The best order of 8 unequal parallel dipoles in a linear harmonic trap

8 classical particles move on the x axis: 3 of kind A (moment q = 1, trap energy 0.5x²), 1 of kind B (moment q = 3, trap energy 1.5x²), 3 of kind C (moment q = 4, trap energy 2x²) and 1 of kind D (moment q = 9, trap energy 4.5x²). A pair at distance r adds qq′/r³. Find the order in the ground state, and enclose its energy E₀.

Bounds, including the cost of other orders, are rounded outwards (lower ones down, upper ones up), and the closest rival's energy down and its slack up. Percentages come from the printed bounds.

Clusters first. Write each trap energy as kx²/2. The k total 27, so Lagrange's identity bounds the trap energy below by Σ_pairs kk′r²/54, and each pair can be minimized alone.
pair | number | energy | best r | minimum
AA | 3 | (1/54)r² + 1/r³ | 2.408 | 0.1790
AB | 3 | (1/18)r² + 3/r³ | 2.408 | 0.5370
AC | 9 | (2/27)r² + 4/r³ | 2.408 | 0.7160
AD | 3 | (1/6)r² + 9/r³ | 2.408 | 1.6110
BC | 3 | (2/9)r² + 12/r³ | 2.408 | 2.1480
BD | 1 | (1/2)r² + 27/r³ | 2.408 | 4.8330
CC | 3 | (8/27)r² + 16/r³ | 2.408 | 2.8640
CD | 3 | (2/3)r² + 36/r³ | 2.408 | 6.4439
So E₀ ≥ 52.62. The sum of a triple's three such pair energies has the minimum (certified as below) AAA 0.709 (×1), ABA 1.471 (×3), ACA 1.838 (×9), ADA 3.644 (×3), ACB 4.017 (×9), ADB 7.672 (×3), ACC 5.086 (×9), ADC 9.671 (×9), BCC 9.307 (×3), BDC 15.983 (×3), CCC 11.345 (×1), CDC 19.084 (×3). Each pair lies in 6 triples, and dividing the total by 6 gives E₀ ≥ 61.50. The 70 clusters of 4, divided by 15, give 71.64. The 56 clusters of 5, divided by 20, give 80.84.

In a fixed order each pair energy is convex in x′ − x, so it lies above its tangent at trial positions, a constant force 3qq′/r⁴. The particles then decouple. With G the net force on one from the others, minimizing kx²/2 − Gx gives E ≥ E_trial − Σ (kx − G)²/(2k) for that whole order. Take AACCDCBA at −4.63, −3.69, −2.55, −1.24, 0.27, 1.82, 3.13, 4.36. For each later particle, a row gives the distance, the pair energy and the force on that particle.
A₁ | 0.94, 1.204, 3.8425 | 2.08, 0.4445, 0.6411 | 3.39, 0.1027, 0.0909 | 4.9, 0.0765, 0.0468 | 6.45, 0.0149, 0.0069 | 7.76, 0.0064, 0.0025 | 8.99, 0.0014, 0.0005
A₂ | 1.14, 2.6999, 7.105 | 2.45, 0.272, 0.3331 | 3.96, 0.1449, 0.1098 | 5.51, 0.0239, 0.013 | 6.82, 0.0095, 0.0042 | 8.05, 0.0019, 0.0007
C₃ | 1.31, 7.1171, 16.2988 | 2.82, 1.6053, 1.7078 | 4.37, 0.1917, 0.1316 | 5.68, 0.0655, 0.0346 | 6.91, 0.0121, 0.0053
C₄ | 1.51, 10.4561, 20.7738 | 3.06, 0.5584, 0.5475 | 4.37, 0.1438, 0.0987 | 5.6, 0.0228, 0.0122
D₅ | 1.55, 9.6673, 18.711 | 2.86, 1.1542, 1.2107 | 4.09, 0.1315, 0.0965
C₆ | 1.31, 5.3379, 12.2241 | 2.54, 0.2441, 0.2883
B₇ | 1.23, 1.6122, 3.9321
particle | G | kx | slack
A₁ | −4.6312 | −4.63 | 7.2×10⁻⁷
A₂ | −3.7233 | −3.69 | 0.00055
C₃ | −10.432 | −10.2 | 0.0067
C₄ | −4.7094 | −4.96 | 0.0079
D₅ | 2.62 | 2.43 | 0.0020
C₆ | 6.8976 | 7.28 | 0.018
B₇ | 9.6427 | 9.39 | 0.011
A₈ | 4.3356 | 4.36 | 0.00030
The rows' pair energies sum to 1.8504 + 3.1521 + 8.9917 + 11.1811 + 10.953 + 5.582 + 1.6122, and the trap adds 64.7597. The minimum for AACCDCBA is therefore in [108.035, 108.083].

trial for AACCDCBA | lower | upper | gap/E₀
equal spacing 1.3 from −4.85, matched to the equilibrium | 12 | 114 | 94%
equilibrium rounded to 0.1 | 100.6 | 108.5 | 7.3%
equilibrium rounded to 0.01 | 108.035 | 108.083 | 0.044%
equilibrium rounded to 0.001 | 108.07969 | 108.08065 | 0.00089%
Measured from the final upper bound, the cluster bounds leave 51%, 43%, 34% and 25%.

The closest rival, AABCDCCA, taken at −4.72, −3.79, −2.73, −1.48, 0.04, 1.57, 2.93, 4.25, has the unbalanced forces −0.037, 0.104, −0.373, 0.271, 0.084, −0.153, 0.078, 0.037, so it can't go below its energy less its slack, 108.549 − 0.044 = 108.505. Certifying all 560 orders (up to reflection) at their equilibria, in interval arithmetic, took 1.3 s. The table has the lowest 14 and the highest two.
rank | order | spacings | E, at least
1 | AACCDCBA | 0.94, 1.14, 1.31, 1.51, 1.55, 1.32, 1.23 | 108.08061
2 | AABCDCCA | 0.93, 1.06, 1.26, 1.52, 1.53, 1.36, 1.32 | 108.548
3 | AACDCCBA | 0.95, 1.15, 1.60, 1.49, 1.26, 1.30, 1.22 | 109.032
4 | AACCDBCA | 0.94, 1.14, 1.31, 1.51, 1.45, 1.27, 1.32 | 109.22
5 | AACBDCCA | 0.94, 1.14, 1.23, 1.42, 1.53, 1.36, 1.32 | 109.36
6 | AABDCCCA | 0.94, 1.07, 1.54, 1.49, 1.25, 1.34, 1.31 | 110.15
7 | AACDCBCA | 0.95, 1.15, 1.60, 1.49, 1.18, 1.25, 1.31 | 110.42
8 | ABACDCCA | 1.21, 0.95, 0.98, 1.51, 1.53, 1.36, 1.32 | 110.57
9 | AABCCDCA | 0.93, 1.05, 1.24, 1.24, 1.49, 1.66, 1.34 | 110.71
10 | AAACDCCB | 0.92, 0.81, 1.06, 1.56, 1.50, 1.29, 1.38 | 110.82
11 | AACDBCCA | 0.95, 1.15, 1.60, 1.39, 1.17, 1.34, 1.31 | 110.83
12 | AACCDCAB | 0.94, 1.14, 1.31, 1.51, 1.54, 1.02, 1.01 | 110.86
13 | AACCCDBA | 0.93, 1.13, 1.30, 1.23, 1.49, 1.61, 1.25 | 110.95
14 | ABCDCACA | 1.23, 1.31, 1.54, 1.50, 0.96, 0.99, 1.30 | 111.04
559 | CCCAAABD | 1.36, 1.20, 0.84, 0.60, 0.60, 0.78, 1.36 | 144.65
560 | CCBAAACD | 1.35, 1.12, 0.78, 0.60, 0.60, 0.84, 1.47 | 145.02
The first equilibrium's energy is at most 108.08062. So 108.08061 ≤ E₀ ≤ 108.08062, and the ground state is AACCDCBA. Any inequivalent order costs at least 0.46 more, about 0.43% of E₀.